Ising model on the fluorite lattice, with J₁, J₂, J₃ and h

The infinite fluorite lattice has sites (0,0,0) of type A and (1,1,−1), (1,1,1) of type B, repeated with periods (2,2,0), (2,0,2) and (0,2,2), with metric R² = x² + y² + z². Each site has a spin σ = ±1, and H = Σ J σᵢσⱼ − Σ h σᵢ, counting each pair once, with couplings labelled by symmetry class.

class | R² | example | pairs per site
1 | 3 | (0,0,0) to (1,1,1), A–B | 8/3
2 | 4 | (−1,1,1) to (1,1,1), B–B | 2
3 | 8 | (−1,−1,1) to (1,1,1), B–B | 4

Bound the ground-state energy per site, E₀, for (J₁, J₂, J₃, h) = (10, −2, 7, 92), (4, −1, 3, 5), (3, 1, 1, 1) and (5, 4, 4, 1).

With spatial averages M = ⟨σ⟩ and C = ⟨σᵢσⱼ⟩, the energy per site is E = (8/3)J₁C₁ + 2J₂C₂ + 4J₃C₃ − (1/3)hM_A − (2/3)hM_B. An inequality that holds in every state of a small cluster can be averaged over all the cluster's symmetry images. That makes it a linear constraint on these moments in any configuration, periodic or not. Below, a, b, c, … are the values on a cluster's sites, in order, and brackets give the classes of their pairs. Each step adds a constraint that the last optimum violates, and minimizes E again. The steps were picked from a wider search, with the final certificate known.

For (10, −2, 7, 92), E = −(92/3)M_A − (184/3)M_B + (80/3)C₁ − 4C₂ + 28C₃. Term by term, E ≥ −452/3 at the moments (M_A, M_B, C₁, C₂, C₃) = (1, 1, −1, 1, −1).
On the pair a (−1,−1,1), b (1,1,1) [types BB; in class 3], L₁ = ⟨(1−a)(1−b)⟩ = 1 − 2M_B + C₃ ≥ 0. It was −2 at the last optimum; now linear programming gives E ≥ −284/3 at (1, 1, −1, 1, 1).
On (0,0,0), (1,1,1) [types AB; in class 1], L₂ = ⟨(1−a)(1−b)⟩ = 1 − M_A − M_B + C₁ ≥ 0. It was −2; now E ≥ −188/3 at (1, 0, 0, 1, −1).
On the equilateral triangle a (1,1,−1), b (1,−1,1), c (3,1,1) [types BBB; all pairs in class 3], ⟨(a+b+c)²⟩ = 3 + 6C₃ ≥ 1, as the sum is odd, so L₃ = 1 + 3C₃ ≥ 0. It was −2; now E ≥ −500/9 at (1, 1/3, 1/3, 1, −1/3).
On (1,−1,1), (−1,1,1), (1,1,1) [types BBB; ac, bc in class 2; ab in 3], (a+b−c)² ≥ 1 gives L₄ = 1 − 2C₂ + C₃ ≥ 0. It was −4/3; now E ≥ −476/9 at (1, 1/3, 1/3, 1/3, −1/3).
On the regular tetrahedron a (1,−1,−1), b (3,1,−1), c (3,−1,1), d (1,1,1) [types BBBB; all pairs in class 3], ⟨(a+b+c+d−1)²⟩ = 5 − 8M_B + 12C₃ ≥ 1, so L₅ = 1 − 2M_B + 3C₃ ≥ 0. It was −2/3; now E ≥ −50 at (1, 1/2, 1/2, 1/2, 0).
On the tetrahedron a (1,1,−1), b (1,−1,1), c (−1,1,1), d (1,1,1) [types BBBB; ad, bd, cd in 2; ab, ac, bc in 3], ⟨(a+b+c−d−1)²⟩ = 5 − 4M_B − 6C₂ + 6C₃ ≥ 1, so L₆ = 2 − 2M_B − 3C₂ + 3C₃ ≥ 0. It was −1/2; now E ≥ −148/3 at (1, 1/2, 1/2, 1/3, 0).
The certificate is E + 148/3 = 12L₁ + (80/3)L₂ + 4L₅ + (4/3)L₆ + 4(1 − M_A), in which no term is negative. From above, a search of periodic cells suggests σ = −1 only at (1,1,1), (3,1,1), with periods (4,0,0), (0,4,0), (0,0,4) (12-site cell). Per cell 8 of 32, 8 of 24 and 24 of 48 pairs are antiparallel, which matches the optimum, so E₀ = −148/3.
Relative to the ordering energy (a uniformly random configuration’s energy minus this one’s), 148/3, the gap went 205%, 92%, 27%, 13%, 7.2%, 1.4%, 0, and dropping one constraint reopens it to 16% (L₁), 92% (L₂), 5.4% (L₅) or 1.4% (L₆). For general couplings the multipliers are (h − 4J₁ − 4J₃)/2 on L₁, 8J₁/3 on L₂, (4J₁ + 4J₂ + 12J₃ − h)/6 on L₅, −2J₂/3 on L₆ and (h − 8J₁)/3 on (1 − M_A). Varying h alone, the proof holds for 80 ≤ h ≤ 116. Above 116 the structure is beaten by σ = +1 everywhere, with moments (1, 1, 1, 1, 1).

For (4, −1, 3, 5), E = −(5/3)M_A − (10/3)M_B + (32/3)C₁ − 2C₂ + 12C₃. With L₁ to L₆, E ≥ −46/3 at (0, 0, −1, 1/3, −1/3).
On (0,0,0), (−1,−1,1), (1,1,1) [types ABB; ab, ac in 1; bc in 3], (a+b+c)² ≥ 1 gives L₇ = 1 + 2C₁ + C₃ ≥ 0. It was −4/3; now E ≥ −28/3 at (2/3, 0, −1/3, 1/3, −1/3).
On the centred tetrahedron a (−1,−1,−1), b (1,1,−1), c (0,0,0), d (1,−1,1), e (−1,1,1) [types BBABB; ac, bc, cd, ce in 1; ab, ad, ae, bd, be, de in 3], ⟨(a+b+2c+d+e−1)²⟩ = 9 − 4M_A − 8M_B + 16C₁ + 12C₃ ≥ 1, so L₈ = 2 − M_A − 2M_B + 4C₁ + 3C₃ ≥ 0. It was −1; now E ≥ −23/3 at (1, −2/3, −1/3, 1/3, −1/3).
On the sites of L₈, ⟨(a+b+c+d+e)²⟩ = 5 + 8C₁ + 12C₃ ≥ 1, so L₉ = 1 + 2C₁ + 3C₃ ≥ 0. It was −2/3; now E ≥ −19/3 at (1, 0, 0, 1/3, −1/3).
The certificate is E + 19/3 = L₄ + (5/3)L₈ + 2L₉. Take σ = −1 only where y ≡ 1 mod 4 (6-site cell). Per cell 8 of 16, 4 of 12 and 16 of 24 pairs are antiparallel, which matches the optimum, so E₀ = −19/3.
Relative to the ordering energy, 19/3, the gap went 142%, 47%, 21%, 0, and dropping one constraint reopens it to 16% (L₄), 21% (L₈) or 21% (L₉). The simpler choice of σ = −1 on type A and σ = +1 on type B has moments (−1, 1, −1, 1, 1), so the certificate's nonzero term is L₉ = 2, and it lies 2·2 = 4 above the lower bound.

For (3, 1, 1, 1), E = −(1/3)M_A − (2/3)M_B + 8C₁ + 2C₂ + 4C₃. With L₁ to L₉, E ≥ −19/3 at (−1, 1, −1, −1, 1).
On (0,0,0), (−1,1,1), (1,1,1) [types ABB; ab, ac in 1; bc in 2], (a+b+c)² ≥ 1 gives L₁₀ = 1 + 2C₁ + C₂ ≥ 0. It was −2; now E ≥ −4 at (1, −1/2, −1/2, 0, 0).
The certificate is E + 4 = (1/2)L₇ + (1/3)L₈ + (5/6)L₉ + 2L₁₀. Take σ = −1 only where x + y − z ≡ 0, 3, 5 mod 8 (6-site cell). Per cell 12 of 16, 6 of 12 and 12 of 24 pairs are antiparallel, and the moments are (0, 0, −1/2, 0, 0), so E₀ = −4.
Relative to the ordering energy, 4, the gap went 58%, 0, and dropping one constraint reopens it to 5.0% (L₇), 8.3% (L₈), 14% (L₉) or 58% (L₁₀). The simpler choice of σ = −1 on type A and σ = +1 on type B has moments (−1, 1, −1, 1, 1), so the certificate's nonzero term is L₉ = 2, and it lies (5/6)·2 = 5/3 above the lower bound.

For (5, 4, 4, 1), E = −(1/3)M_A − (2/3)M_B + (40/3)C₁ + 8C₂ + 16C₃. With L₁ to L₁₀, E ≥ −41/3 at (1, 0, 0, −1, −1/3).
On the sites of L₄, (a+b+c)² ≥ 1 gives L₁₁ = 1 + 2C₂ + C₃ ≥ 0. It was −4/3; now E ≥ −29/3 at (1, −2/7, −2/7, −3/7, −1/7).
On a (0,0,0), b (−1,−1,1), c (1,−1,1), d (−1,1,1), e (1,1,1) [types ABBBB; ab, ac, ad, ae in 1; bc, bd, ce, de in 2; be, cd in 3], ⟨(a+b+c+d+e)²⟩ = 5 + 8C₁ + 8C₂ + 4C₃ ≥ 1, so L₁₂ = 1 + 2C₁ + 2C₂ + C₃ ≥ 0. It was −4/7; now E ≥ −25/3 at (1, 0, 0, −1/3, −1/3).
The certificate is E + 25/3 = (1/3)L₂ + (1/6)L₅ + (23/6)L₉ + (4/3)L₁₁ + (8/3)L₁₂. Take σ = −1 only at (1,1,1), (1,3,1), with periods (2,0,2), (2,0,−2), (0,4,0) (6-site cell). Per cell 8 of 16, 8 of 12 and 16 of 24 pairs are antiparallel, which matches the optimum, so E₀ = −25/3.
Relative to the ordering energy, 25/3, the gap went 64%, 16%, 0, and dropping one constraint reopens it to 16% (L₉) or 16% (L₁₂). Dropping just L₂, L₅ or L₁₁ costs nothing. As C₁ = −(1/2)L₁₁ + (1/2)L₁₂, any configuration within ε of E₀ has −(3/8)ε ≤ C₁ ≤ (3/16)ε.

The searches whose results were kept took 0.9 s.